¹⁵²Yb in the g7/2–d5/2–d3/2–h11/2–s1/2 shell model with pairing and quadrupole forces

¹⁵²Yb is modelled as 20 protons outside an inert ¹³²Sn core, in the finite basis of the orbits 0g7/2, 1d5/2, 1d3/2, 0h11/2 and 2s1/2 at ε = 0, 1, 2.4, 2.8 and 3 MeV. They interact only through pairing of time-reversed states, with G = 0.15 MeV (so that a J = 0 pair in one orbit gains (j + ½)G), and the force −0.015 MeV·(r₁r₂/b²)² P₂(cos θ₁₂) between distinct nucleons, for oscillator orbitals of length b. Bound the ground-state energy E, the lowest of 1.2×10⁷ levels.

Bounds are rounded outwards (lower ones down, upper ones up). Gaps come from the printed numbers.

Some diagonal elements of the interaction V, in MeV:
d3/2–d3/2, J = 0, 2: −0.39, 0.05
d3/2–h11/2, J = 4…7: −0.07, 0.04, 0.06, −0.04
d3/2–s1/2, J = 1, 2: 0.08, 0.02
h11/2–h11/2, J = 0, 2, 4, 6, 8, 10: −1.06, −0.12, −0.04, 0.04, 0.08, 0.01
h11/2–s1/2, J = 5, 6: 0, 0
s1/2–s1/2, J = 0: −0.15
Between J = 0 pairs in g7/2, d5/2, d3/2, h11/2, s1/2, V ≈ [−0.71, −0.53, −0.52, −0.73, −0.30; −0.53, −0.55, −0.40, −0.64, −0.41; −0.52, −0.40, −0.39, −0.52, −0.33; −0.73, −0.64, −0.52, −1.06, −0.37; −0.30, −0.41, −0.33, −0.37, −0.15].

Average over all determinants of (g7/2)⁸ (d5/2)⁶ (d3/2)⁴ (h11/2)². Pair counts times means of the unrounded V are 28·(−0.0060) for g7/2–g7/2, 48·0.0013 for g7/2–d5/2, 32·0.0174 for g7/2–d3/2, 15·(−0.0093) for d5/2–d5/2, 24·0.0065 for d5/2–d3/2, 6·(−0.0198) for d3/2–d3/2 and 1·0.0005 for h11/2–h11/2, with a mean of 0 for the other 36 pairs. With Σε = 21.2, this centroid gives E ≤ 21.55.

H is the sum over 190 pairs of V + (ε₁ + ε₂)/19, whose lowest eigenvalues are at least −2.443 (J = 0⁺), −0.096 (J = 2⁺), −0.076 (J = 0⁺), −0.066 (J = 1⁺), −0.066 (J = 2⁺), −0.045 (J = 4⁺), −0.005 (J = 6⁺) and 0.002 (J = 4⁺). So E ≥ 190·(−2.443) ≥ −464.17. By Yang's bound one pair state holds at most 20·14/(2·32) = 35/8 pairs, so filling the multiplets gives E ≥ (35/8)·(−2.443) + (175/8)·(−0.096) + (35/8)·(−0.076) + (105/8)·(−0.066) + (175/8)·(−0.066) + (315/8)·(−0.045) + (455/8)·(−0.005) + (225/8)·0.002 ≥ −17.44.

Minimizing ⟨H⟩ over two-body density matrices that obey necessary conditions gives a lower bound. Coupled to good angular momentum, the matrix has 160 entries. D, Q and G require ⟨O†O⟩ ≥ 0 for O = aa, a†a† and a†a, and T1 and T2 require ⟨O†O + OO†⟩ ≥ 0 for a†a†a† and a†a†a, in blocks labelled by the rank and parity of O. Where a row's optimum clearly violates a block not yet imposed, one is named.
conditions | blocks, largest size | E ≥ | gap | violated eigenvalue | time
D | 17, 9 | −464.17 | 12549% | G(1⁺): −13 | 60 ms
DQ | 34, 9 | −139.51 | 4094% | G(1⁺): −5.1 | 0.1 s
DG | 37, 14 | 16.22 | 39% | Q(0⁺): −0.56 | 0.2 s
DQG | 54, 14 | 16.88 | 22% | T2(5/2⁻): −0.24 | 0.2 s
+T1 | 81, 37 | 16.99 | 19% | T2(11/2⁻): −0.083 | 1 s
+T2 | 112, 118 | 17.51 | 5.2% | – | 15 s
From above, Hartree–Fock (0.3 s) gives 21.13 and seniority 0 (91 states, 0.1 s) gives 17.71. So 17.51 ≤ E ≤ 17.71 MeV, with the lower bound from the +T2 row, whose own certificate isn't printed. Gaps to that upper bound are shares of 3.84 MeV, the trial state's gain below the centroid, and include that state's own error.

In the trial state, the DQG certificate's squares make up its gap of 0.83 MeV (G 40%, D 39%, Q 21%). Of its 20 G blocks, these matter most. Listed, from unrounded values, are the lowest eigenvalue at the DQ optimum, the MeV lost if the block is dropped, its squares' value in the trial state, and the main transitions in its leading square.
block | eigenvalue | loss | value | transitions
(1⁺) | −5.09 | 0.78 | 0.005 | 48% g7/2→g7/2, 28% h11/2→h11/2, 13% d5/2→d5/2
(3⁺) | −4.56 | 0.54 | 0.01 | 43% g7/2→g7/2, 27% d3/2→g7/2, 10% d5/2→d5/2
(2⁺) | −4.81 | 0.25 | 0.16 | 64% d3/2→g7/2, 18% s1/2→d5/2, 5% h11/2→h11/2
(4⁻) | −4.30 | 0.13 | 0.02 | 68% h11/2→g7/2, 25% h11/2→d5/2
(5⁻) | −4.54 | 0.099 | 0.04 | 72% h11/2→g7/2, 17% h11/2→d5/2
(3⁻) | −3.70 | 0.054 | 0.003 | 60% h11/2→d5/2, 35% h11/2→g7/2
(5⁺) | −4.06 | 0.049 | <0.001 | 42% g7/2→g7/2, 41% d5/2→g7/2, 12% g7/2→d5/2
(4⁺) | −3.92 | 0.043 | 0.02 | 58% s1/2→g7/2, 19% d3/2→g7/2, 13% d3/2→d5/2

The orbits' occupations (uncertified), and the number of pairs in the fullest J = 0 state, with I the total spin:
optimum | g7/2 | d5/2 | d3/2 | h11/2 | s1/2 | pairs | ⟨I²⟩
DQ | 5.74 | 3.98 | 2.18 | 7.13 | 0.98 | 66.23 | −2351.3
DQG | 7.59 | 5.19 | 1.86 | 4.85 | 0.50 | 2.88 | 0.01
+T1 | 7.64 | 5.33 | 1.88 | 4.68 | 0.47 | 2.95 | 0.0
+T2 | 7.71 | 5.48 | 1.94 | 4.45 | 0.42 | 2.89 | 0.5
Hartree–Fock | 7.98 | 5.97 | 2.02 | 4.00 | 0.03 | 1.00 | 23.3
seniority 0 | 7.73 | 5.53 | 1.95 | 4.38 | 0.41 | 2.94 | 0

With ⟨H⟩ ≤ 17.71 added, the last rung proves that the lowest state has, on average, 7.33 to 7.94 nucleons in g7/2, 4.93 to 5.86 in d5/2, 1.15 to 2.73 in d3/2, 3.52 to 5.37 in h11/2 and 0.08 to 0.93 in s1/2. So d3/2 holds at least 1.27 fewer than the 4 of simple filling.